The Neumann gap of an octomino

· A · · ·
· B · · ·
C D E F G
· H · · ·

With ∂ψ/∂n = 0 on the boundary of these 8 unit squares, the continuum −∇² has λ₁ = 0. Bound λ₂. Does the Payne–Weinberger bound for convex regions survive?

Bounds are rounded outwards (lower ones down, upper ones up). Widths and ratios come from the printed bounds.

Let m be the mean of ψ on a square. Over adjacent pairs, Σ(m − m′)² ≤ ∫|∇ψ|², and the variance within the squares is at most ∫|∇ψ|²/π². Adding the variances between and within them gives 1/λ₂ ≤ 1/a + 1/π², where a is the gap of the squares' graph Laplacian.

The graph is a tree. Join every pair of squares by its path. By Cauchy–Schwarz, 8/a is at most the largest total length of the paths through one link.

link | smaller side | sizes | each side's summed distances to it | total length
DE | EFG | 3, 5 | 3, 5 | 3×5 + 5×3 + 3×5 = 45
EF | FG | 2, 6 | 1, 10 | 2×6 + 6×1 + 2×10 = 38
BD | AB | 2, 6 | 1, 8 | 2×6 + 6×1 + 2×8 = 34
FG | G | 1, 7 | 0, 16 | 7 + 16 = 23
AB | A | 1, 7 | 0, 14 | 7 + 14 = 21
CD | C | 1, 7 | 0, 10 | 7 + 10 = 17
DH | H | 1, 7 | 0, 10 | 7 + 10 = 17

So a ≥ 8/45 and λ₂ ≥ 0.174. The Laplacian has the diagonal (1, 2, 1, 4, 2, 2, 1, 1). With 0.253 taken off it, the pivots are 0.747, 0.408, 0.747, −0.041, 26.3, 1.71, 0.162, 0.024. Only D's is negative, so a > 0.253 and λ₂ ≥ 0.246. From above, try a bilinear ψ with these corner values:

  · −14 −14   ·   ·   ·
  · −12 −12   ·   ·   ·
 −9  −8  −4  10  20  24
 −9  −7  −2  10  20  24
  ·  −5  −6   ·   ·   ·

Summed from A to H, ∫|∇ψ|² = (24 + 256 + 16 + 136 + 1024 + 600 + 96 + 66)/6 = 1109/3, ∫ψ² = (6096 + 3040 + 2458 + 1060 + 952 + 8400 + 17472 + 924)/36 = 20201/18 and ∫ψ = 0. Without its mean, ψ gives λ₂ ≤ 0.330. On triangles of diameter h, Crouzeix–Raviart elements with Liu's correction, and conforming linear ones, give these lower and upper bounds:

h | edges | lower | upper | width/upper | time
1 | 57 | 0.273 | 0.330 | 17% | 6 ms
1/2 | 210 | 0.289 | 0.311 | 7.1% | 10 ms
1/4 | 804 | 0.2953 | 0.3037 | 2.8% | 20 ms
1/8 | 3144 | 0.2977 | 0.3010 | 1.1% | 0.1 s (also bounding λ₃ to λ₆)

The farthest corners are 5 apart across and 1 in height. For a convex region, Payne and Weinberger would give λ₂ ≥ π²/26 ≥ 0.379. Here that is false: it is 1.26 times the upper bound 0.3010, and the bilinear trial state already refutes it.